Bottom of the lowest band, from local energies, in an orthorhombic lattice with space group Pccm

A particle in the infinite continuum has H = −∇² + V, where

V = 0.5 C₁ + 0.3 C₂ + 0.5 C₃
C₁ = cos x
C₂ = cos y
C₃ = sin x sin y cos z

The coordinates are the phases bᵢ·r of the cell's reciprocal basis, so ∇² = ∂x² + 1.5∂y² + 2∂z², with energies in units of ħ²b₁²/2m. Reciprocal vectors G = (h, j, l) have integer entries, and |G|² = h² + 1.5j² + 2l². Bound the least energy E₀, which is measured from V's mean.

Bounds are rounded outwards (lower ones down, upper ones up). Percentages come from the printed numbers.

Term by term V ≥ −(0.5×1 + 0.3×1 + 0.5×1) = −1.3, and subdividing the cell proves V ≥ v = −0.825. To improve on E₀ ≥ −0.825, write H = (∇ + ∇S)†·(∇ + ∇S) + ε, with S real and periodic. Here ε = V + ∇²S − |∇S|² is the local energy of exp(−S). The first term is nonnegative and annihilates exp(−S), so min ε ≤ E₀ ≤ max ε (Barta).

Build S from C₁, C₂ and C₃. Each symmetrized wave C below has −∇²C = tC, so its coefficient in ∇Cᵢ·∇Cⱼ is that in CᵢCⱼ times (tᵢ + tⱼ − t)/2.

wave | t | size at most
C₁ | 1 | 1
C₂ | 1.5 | 1
C₃ | 4.5 | 1
C₄ = cos x cos y | 2.5 | 1
C₅ = cos 2x | 4 | 1
C₆ = cos 2y | 6 | 1
C₇ = sin 2x sin y cos z | 7.5 | 1
C₈ = cos 2z | 8 | 1
C₉ = sin x sin 2y cos z | 9 | 1
C₁₀ = cos 2x cos 2y | 10 | 1
C₁₁ = cos 2x cos 2z | 12 | 1
C₁₂ = cos 2y cos 2z | 14 | 1
C₁₃ = cos 2x cos 2y cos 2z | 18 | 1

C₁² = 1/2 + (1/2) C₅, so |∇C₁|² = 1/2 − (1/2) C₅
C₁C₂ = C₄, so ∇C₁·∇C₂ = 0
C₁C₃ = (1/2) C₇, so ∇C₁·∇C₃ = −(1/2) C₇
C₂² = 1/2 + (1/2) C₆, so |∇C₂|² = 3/4 − (3/4) C₆
C₂C₃ = (1/2) C₉, so ∇C₂·∇C₃ = −(3/4) C₉
C₃² = 1/8 − (1/8) C₅ − (1/8) C₆ + (1/8) C₈ + (1/8) C₁₀ − (1/8) C₁₁ − (1/8) C₁₂ + (1/8) C₁₃, so |∇C₃|² = 9/16 − (5/16) C₅ − (3/16) C₆ + (1/16) C₈ − (1/16) C₁₀ + (3/16) C₁₁ + (5/16) C₁₂ − (9/16) C₁₃

For S = s₁C₁ + s₂C₂ + s₃C₃, ε has mean −0.5 s₁² − 0.75 s₂² − 0.5625 s₃², and its terms include C₁ times 0.5 − s₁, C₂ times 0.3 − 1.5 s₂ and C₃ times 0.5 − 4.5 s₃.

The coefficients 0.5, 0.2 and 1/9 would make ∇²S cancel V. Tuned for a term-by-term estimate, S = 0.44 C₁ + 0.2 C₂ + 0.11 C₃ gives
ε = −0.13360625 + 0.06 C₁ + 0.005 C₃ + 0.10058125 C₅ + 0.03226875 C₆ + 0.0484 C₇ − 0.00075625 C₈ + 0.033 C₉ + 0.00075625 C₁₀ − 0.00226875 C₁₁ − 0.00378125 C₁₂ + 0.00680625 C₁₃.
The waves add up to at most 0.2937 in size, so E₀ ≥ −0.428.

Tuned for the true minimum, S = 0.35 C₁ + 0.17 C₂ + 0.098 C₃ gives
ε = −0.08832725 + 0.15 C₁ + 0.045 C₂ + 0.059 C₃ + 0.06425125 C₅ + 0.02347575 C₆ + 0.0343 C₇ − 0.00060025 C₈ + 0.02499 C₉ + 0.00060025 C₁₀ − 0.00180075 C₁₁ − 0.00300125 C₁₂ + 0.00540225 C₁₃.
At (π/2, π/2, π), ε ≈ −0.225, and subdivision proves −0.240 ≤ ε ≤ 0.20 everywhere.

Since min ε is concave in S, it can be maximized numerically, and then proved by subdivision. The listed waves join S in order of their terms' sizes in the last ε above. The shortfall is measured from the upper end of −0.14942 ≤ E₀ ≤ −0.14941, which Ritz's method and a Schur complement give in 611 fully symmetric functions (the ground state is positive, so it has that symmetry).

waves in S | rounded coefficients of C₁, C₂, C₃ | E₀ ≥ | relative shortfall | time
C₁, C₂ and C₃ | 0.35, 0.17, 0.099 | −0.2383 | 59% | 82 ms
+ C₅, C₇ | 0.44, 0.18, 0.11 | −0.1948 | 30% | 0.2 s
+ C₆, C₉, C₁₃ | 0.44, 0.20, 0.11 | −0.1708 | 14% | 0.5 s
+ C₄, C₈, C₁₀, C₁₁, C₁₂ | 0.44, 0.20, 0.11 | −0.1664 | 11% | 1.1 s
+ 13 more from the previous row's ε | 0.47, 0.20, 0.11 | −0.1507 | 0.86% | 0.8 s

Add one wave to C₁, C₂ and C₃ and optimize again, for six of the ten others. C₅ with a rounded coefficient of 0.015 gives E₀ ≥ −0.2146 (removing 27% of the shortfall), C₆ with 0.0035 gives −0.2309 (8.3%), C₇ with 0.0039 gives −0.2348 (3.9%) and C₉ with 0.0022 gives −0.2339 (4.9%). C₁₂ and C₁₃ each remove little or nothing.

Second-order perturbation theory gives −0.5²×(1/2)/1 − 0.3²×(1/2)/1.5 − 0.5²×(1/8)/4.5 ≈ −0.1619, which is provably too low, by about 8.4% of |E₀|.